Cutting planes from counting electrons and coupling spins: 7 electrons in 6 orbitals of NF⁺ at 2.40 Å

NF⁺, with its nuclei 2.40 Å apart along z. We keep 7 electrons in 6 atom-centred combinations of ROHF/cc-pVDZ orbitals of the doublet, and freeze the other 8. They are 1 = py(F), 2 = px(F), 3 = p(N→F), 4 = p(F→N), 5 = px(N), 6 = py(N).

H = Σ h_pq E_pq + ½ Σ (pq|rs)(E_pq E_rs − δ_qr E_ps), where E_pq = a_p†a_q + b_p†b_q, and a and b annihilate up and down electrons. Our bounds are for this finite model, defined by these rounded integrals, with h_pq = h_qp, (pq|rs) = (qp|rs) = (rs|pq) and all others zero. All energies are in millihartree.
h11 = −4756, h22 = −4756, h33 = −2947, h44 = −4690, h55 = −2859, h66 = −2830, h16 = 11, h25 = 6, h34 = 26
(11|11) = 958, (11|22) = 862, (11|33) = 237, (11|44) = 835, (11|55) = 214, (11|66) = 213, (22|22) = 958, (22|33) = 237, (22|44) = 835, (22|55) = 214, (22|66) = 213, (33|33) = 717, (33|44) = 253, (33|55) = 665, (33|66) = 647, (44|44) = 899, (44|55) = 226, (44|66) = 225, (55|55) = 772, (55|66) = 673, (66|66) = 729
(12|12) = 48, (14|14) = 46, (24|24) = 46, (34|34) = 3, (35|35) = 39, (36|36) = 37, (56|56) = 38
(11|16) = −6, (11|25) = −3, (11|34) = −16, (22|16) = −5, (22|25) = −4, (22|34) = −16, (33|25) = −1, (33|34) = −6, (44|16) = −4, (44|25) = −3, (44|34) = −16, (55|25) = −1, (55|34) = −9, (66|25) = −1, (66|34) = −8
(13|14) = −2, (14|36) = 1, (23|24) = −2, (24|35) = 1, (35|45) = −1, (36|46) = −1

How far can a lower bound on the energy E of the lowest doublet be raised by linear inequalities that can be derived by hand, with no new matrix conditions? The variational 2-RDM (two-electron reduced density matrix) lower bound, or bootstrap, is a semidefinite program. Its unknowns are the one- and two-body moments (expectation values), and it minimizes ⟨H⟩ under conditions that the true state meets. The moments that it finds, the minimizer, need not be those of any state. They can be taken real, and averaged over spin rotations and the changes of orbitals' signs that leave H unchanged. For an open shell, averaging over rotations makes the program smaller but the bound weaker. We start with the sum rules ⟨N⟩ = 7, ⟨E_pq N⟩ = 7⟨E_pq⟩ and ⟨S²⟩ = ¾, and with ⟨O†O⟩ ≥ 0 for every O that removes two electrons (the P condition), adds two (Q) or moves one (G). At each step we try several further conditions, and keep the cheapest that gains at least three quarters as much as the best.

For orbital 1, say, α1 = a1†a1, β1 = b1†b1, α1′ = 1 − α1, n1 = E11, m1 = 2 − n1, q1 = n1 − 1, S1 is its spin, and z1, s1 and d1 project on zero, single and double occupation. A configuration lists the number of electrons in each orbital. The upper bound comes from a trial state, here the lowest doublet eigenvector, at −18142.353. Its main configurations, with their weights rounded down, are 120211 83.2%, 121111 13.0%, 221110 3.4%, 220210 0.11%, 222010 0.10%, 110221 0.03%. Numbers are computed in floating point unless they are called proved. Proved bounds are rounded outwards. Unproved energies and gains can be off by 1 in their last digit, as we round them so that they add up. Working uses the printed numbers, an expectation value given without working uses the unrounded moments, and a 0 may be a small number rounded.

Step 1. P, Q and G give −18193.865, which leaves a gap of 51.512. We show a few of the moments, rounded, in units of 10⁻³. We mostly pick ones that differ a lot from the trial state's, or that a test below depends on.
moment | meaning | trial state | minimizer
q1 | excess electrons in py(F) | 36 | 598
q1m2 | excess electrons in py(F) times holes in px(F) | 0 | 347
q1m4 | excess electrons in py(F) times holes in p(F→N) | 37 | 471
S1·S5 | spin correlation of py(F) and px(N) | −469 | −55
S3·S4 | spin correlation of p(N→F) and p(F→N) | −107 | −426
S4·S5 | spin correlation of p(F→N) and px(N) | −42 | −274
E52 | an electron from px(F) to px(N) | 20 | 160
Against the trial state, the minimizer changes the terms of H that move no electrons by −57.72. Among the others, it saves most on moving an electron from px(F) to px(N) (−2.60), then an electron from py(F) to py(N) (−1.26).

To find the numbered tests, we scan thousands of simple inequalities at the minimizer, and pick a few that it breaks, favouring short ones with a large estimated gain. For contrast, we sometimes add one that it meets.

(1) While p(F→N) holds one electron, the other orbitals have spin 0 or 1, to make ½ in all. Then S4·S = ½(S² + S4² − (S − S4)²) is ¾ or −¼. So S4·S ≥ −¼ s4.
⟨S4·S⟩ = ⟨¾ s4 + S1·S4 + S2·S4 + S3·S4 + S4·S5 + S4·S6⟩ = ¾(614) + 36 + 31 + (−426) + (−274) + (−155) = −327.5
⟨¼ s4 + S4·S⟩ = ¼(614) + (−327.5) = −174, which is impossible. The trial state gives 12.

(2) W = 2 S3·S4 + S4·S5 vanishes unless p(F→N) has an unpaired electron. If only orbital 3 has one too, W ≥ −3/2, and if only 5 has, W ≥ −¾. If both have, W is ¾ in the quartet and −¾ ± ½√3 in the doublets. So, rounding down, W ≥ −(13/8) s4.
⟨(13/8) s4 + 2 S3·S4 + S4·S5⟩ = (13/8)(614) + 2(−426) + (−274) ≈ −128, which is impossible. The trial state gives 11.5.

(3) X = m2 + m4 − q1, or 5 less the electrons in py(F), px(F) and p(F→N), takes integer values, so X² ≥ X.
⟨X⟩ = ⟨m2 + m4 − q1⟩ = 348 + 616 − 598 = 366
⟨X²⟩ = ⟨1 + m2 + m4 − s1 + 2 z2 + 2 z4 − 2 q1m2 − 2 q1m4 + 2 m2m4⟩ = 1000 + 348 + 616 − 402 + 2(0) + 2(1) − 2(347) − 2(471) + 2(123) = 174
⟨½X(X − 1)⟩ = ½(174) − ½(366) = −96, which is impossible. The trial state gives 1.3.

(4) Let T = S2 + S4 + S5, the spin of px(F), p(F→N) and px(N), and X = s2 + s4 + s5 − 2. If all are singly occupied, X = 1 and a spin is left over, so T² ≥ ¾. Otherwise X ≤ 0. So T² ≥ ¾X.
⟨T² − ¾X⟩ = ⟨3/2 + 2 S2·S4 + 2 S2·S5 + 2 S4·S5⟩ = 1500 + 2(31) + 2(−218) + 2(−274) = 578, so it holds. The trial state gives 1417.

A triangle inequality says that the probabilities of an occupation pattern on three spin orbitals and of its opposite have a nonnegative sum.
A condition's cost is its number of Lagrange multipliers: one for an equation or inequality, and r(r + 1)/2 for each spin block with r rows, which makes 2034 for P, Q and G. Its gain is the rise in the bound when we add it and solve again.
condition | cost | gain
(1) alone | 1 | 0.193
(2) alone | 1 | 0.137
(3) alone | 1 | 37.825
(1) for every choice of orbitals | 6 | 0.193
(3) for every choice of orbitals | 20 | 37.825
(4) for every choice of orbitals | 20 | 0.000
(2) for every choice of orbitals | 120 | 0.145
all triangle inequalities | 440 | 0.953
We keep (3) alone, and the gap falls to 13.687.

Step 2.
moment | meaning | trial state | minimizer
d3 | p(N→F) doubly occupied | 1 | 2
q1 | excess electrons in py(F) | 36 | 482
n3m4 | electrons in p(N→F) times holes in p(F→N) | 169 | 444
S1·S5 | spin correlation of py(F) and px(N) | −469 | −117
E34 | an electron from p(F→N) to p(N→F) | 466 | 548

(5) X = α3 + β3 − α4′ takes integer values, so X(X − 1) ≥ 0.
⟨½X(X − 1)⟩ = ⟨α4′ + α3β3 − α3α4′ − β3α4′⟩ = 205 + 2 − 205 − 17 = −15, which is impossible. The trial state gives 0.1.

condition | cost | gain
(5) alone | 1 | 0.929
(1) alone | 1 | 0.116
(5) for every choice of orbitals | 30 | 1.135
all triangle inequalities | 440 | 1.135
We keep (5) alone, and the gap falls to 12.758.

Step 3.
moment | meaning | trial state | minimizer
q1 | excess electrons in py(F) | 36 | 482
q5 | excess electrons in px(N) | 0 | −89
q6 | excess electrons in py(N) | −36 | −258
S1·S5 | spin correlation of py(F) and px(N) | −469 | −135
E34 | an electron from p(F→N) to p(N→F) | 466 | 548

(6) The spin of py(N) can couple to py(F) only while that holds one electron, and S1·S6 is −¾ in a singlet and ¼ in a triplet. So S1·S6 ≥ −¾ s1.
⟨¾ s1 + S1·S6⟩ = ¾(518) + (−359) = 29.5, so it holds. The trial state gives 237.

(7) X = −q5 − q6, or 2 less the electrons in px(N) and py(N), takes integer values, so X² ≥ X.
⟨X⟩ = ⟨−q5 − q6⟩ = −(−89) − (−258) = 347
⟨X²⟩ = ⟨2 − s5 − s6 + 2 q5q6⟩ = 2000 − 905 − 741 + 2(−27) = 300
⟨½X(X − 1)⟩ = ½(300) − ½(347) = −23.5, which is impossible. The trial state gives 0.7.

condition | cost | gain
(7) alone | 1 | 0.270
(1) alone | 1 | 0.000
(7) for every choice of orbitals | 15 | 0.270
(6) for every choice of orbitals | 30 | 0.000
all triangle inequalities | 440 | 0.206
We keep (7) alone, and the gap falls to 12.488.

Step 4.
moment | meaning | trial state | minimizer
q1 | excess electrons in py(F) | 36 | 386
z4 | p(F→N) empty | 1 | 3
n3m4 | electrons in p(N→F) times holes in p(F→N) | 169 | 421
S1·S5 | spin correlation of py(F) and px(N) | −469 | −167
E34 | an electron from p(F→N) to p(N→F) | 466 | 555
Against the trial state, the minimizer changes the terms of H that move no electrons by +7.33. Among the others, it saves most on moving an electron from p(F→N) to p(N→F) (−10.82), then an electron from py(F) to py(N) (−5.94).

(8) X = n3 − m4, the electrons in p(N→F) and p(F→N) less 2, takes integer values, so X² ≥ X.
⟨X⟩ = ⟨n3 − m4⟩ = 439 − 395 = 44
⟨X²⟩ = ⟨n3 + m4 + 2 d3 + 2 z4 − 2 n3m4⟩ = 439 + 395 + 2(13) + 2(3) − 2(421) = 24
⟨½X(X − 1)⟩ = ½(24) − ½(44) = −10, which is impossible. The trial state gives 0.1.

condition | cost | gain
(8) alone | 1 | 0.309
(1) alone | 1 | 0.000
(8) for every choice of orbitals | 15 | 0.399
all triangle inequalities | 440 | 0.158
We keep (8) alone, and the gap falls to 12.179.

In one more step we solve with 7 conditions, but the one that we would keep narrows the gap by under 1%. We stop without it.

Erdahl's T1 condition is ⟨O†O + OO†⟩ ≥ 0 for any sum O of products of three annihilators. The three-body terms cancel. T2 is like T1, but for products of a creator followed by two annihilators. T2′ extends T2 by letting each of its two squares add its own single annihilators, on any of the same orbitals, to O.
These four additions cost 4, and close 76% of the gap. Leaving out each addition in turn would lose 36.940, 0.000, 0.505 and 0.309. So (5) could now be dropped. For comparison, P, Q and G would leave 48.797 with all of T1 at a cost of 2695, or 43.856 with all of T2′ at a cost of 30201. On top of all of T2′, our inequalities would still gain 37.922, so it doesn't imply them all.

For the member of the multiplet with Sz = S, which S₊ annihilates, instead of the average over rotations, P, Q and G alone would cost 5772 and leave an energy gap of 47.398.

For the conditions that we kept, the Lagrange multipliers write H as a constant plus terms with nonnegative expectation values (a sum-of-squares certificate, too long to print). Rounding them and the trial state, checking in exact arithmetic and rounding the result outwards proves −18154.533 ≤ E ≤ −18142.353.
Evaluating the certificate in the trial state shows where the remaining gap is, rounded so as to add up: 0.241 in P, 1.031 in Q, 10.105 in G, 0.775 in (3), 0.024 in (7) and 0.003 in (8). The other condition has under 0.001.